The saturation field of the spin-1 Heisenberg chain of linked triangles with biquadratic exchange

Each cell n ∈ ℤ has spins aₙ, bₙ and cₙ of length 1 (ħ = 1), and

H = H₀ − h Sᶻ_total, with H₀ = Σₙ [aₙ·bₙ + bₙ·cₙ + aₙ·cₙ + 0.25 cₙ·aₙ₊₁ − 2 [(aₙ·bₙ)² + (bₙ·cₙ)² + (aₙ·cₙ)²] − 0.5 (cₙ·aₙ₊₁)²].

Bracket h_sat, the least h at which the polarized state is a ground state.

Bounds, and their ratios to the one-magnon threshold h₁, are rounded outwards (lower ones down, upper ones up). Those ratios and the excesses come from the printed numbers.

The polarized state has ⟨H₀⟩ = 3 × 1 + 0.25 × 1 − 3 × 2 × 1 − 0.5 × 1 = −3.25 per cell. A magnon (one spin lowered by a step) of momentum k costs an eigenvalue of h + T, where the Hermitian matrix T has

T_aa = −2.25, T_bb = −2, T_cc = −2.25, T_ab = 1, T_ac = 1 + 0.25 e^(−ik), T_bc = 1.

With u = cos k, det(h + T) = (h − 3)(h² − 3.5h − 0.5u + 0.5). This is h(h − 3)(h − 3.5) at k = 0 and (h − 3)(h² − 3.5h + 1) at k = π. Over all k, the largest root in h occurs at k = 0. Below it a magnon lowers the energy, so h_sat ≥ h₁ = 3.5, where det(h + T) = −0.25(u − 1).

N magnons that change H₀ by E prove h_sat ≥ −E/N. A site named twice is lowered twice. On Bloch sums of the magnon pairs a₁a₁, a₁c₁, b₁b₁ and c₁c₁ with momentum 0, H₀ changes by [[−9, 3, −2, −2.5], [3, −5.5, 0, 3], [−2, 0, −8, −2], [−2.5, 3, −2, −9]], with lowest level at most −14.6644, so h_sat ≥ 7.3322, above h₁. Each row below limits the span from the first magnon to the last, in sites ordered a₁, b₁, c₁, a₂, …, which cramps the larger N.

N | greatest span | states | momentum | mean span | h_sat ≥ | above h₁?
2 | 48 | 147 | 0 | 0.3 | 7.9946 | yes
3 | 24 | 972 | 0 | 12.1 | 6.4860 | yes
4 | 12 | 1290 | 0 | 6.9 | 7.9435 | yes
5 | 8 | 1134 | 0 | 6.2 | 6.9042 | yes
6 | 6 | 648 | 0 | 5.2 | 7.0478 | yes

The two magnons favour a₁a₁ (30%), c₁c₁ (30%) and b₁b₁ (20%), with the rest spread over other configurations.

From above, H is the sum of the translates of

K = a₁·b₁ + b₁·c₁ + a₁·c₁ + (1/4) c₁·a₂ − 2 [(a₁·b₁)² + (b₁·c₁)² + (a₁·c₁)²] − (1/2) (c₁·a₂)² − h[(1/2) (aᶻ₁ + aᶻ₂) + bᶻ₁ + cᶻ₁],

whose polarized state lies below all its states with 1, 2, 3 and 4 magnons beyond h ≈ 5.031, 10.937, 7.879 and 6.439 respectively (no larger number needs more than the highest of these), so h_sat ≤ 10.937. Longer runs of sites, and added terms that cancel between translates, give these upper bounds:

best cluster tried of each length | equal shares | best terms added | excess over 7.9946 | time
a₁…a₂ | 10.937 | 8.031 | 0.46% | 0.06 s
c₁…a₃ | 13.638 | 7.9969 | 0.029% | 0.2 s
a₁…c₂ | 8.157 | 7.9962 | 0.020% | 1 s

So 7.9946 ≤ h_sat ≤ 7.9962, which is 2.2 to 2.3 times h₁. The lower bound comes from the row with N = 2 and greatest span 48, and the upper from the row a₁…c₂, by separate certificates that are not printed.

With coupling g on (cₙ·aₙ₊₁)², and 2, 3 and 4 magnons kept within spans of only 32, 16 and 10 sites, which can understate or hide their binding:

g | h₁ | reached at | from 2 to 4 magnons | best upper bound on a₁…c₂
−0.25 | 3.5 | k = 0 | 7.8276 (N = 2) | 7.8287
−0.75 | 3.5 | k = 0 | 8.1757 (N = 2) | 8.1778
−1 | 3.5 | k = 0 | 8.3709 (N = 2) | 8.3735
−1.5 | 3.5 | k = 0 | 8.8022 (N = 2) | 8.8061
−2 | 3.5 | k = 0 | 9.2844 (N = 2) | 9.2894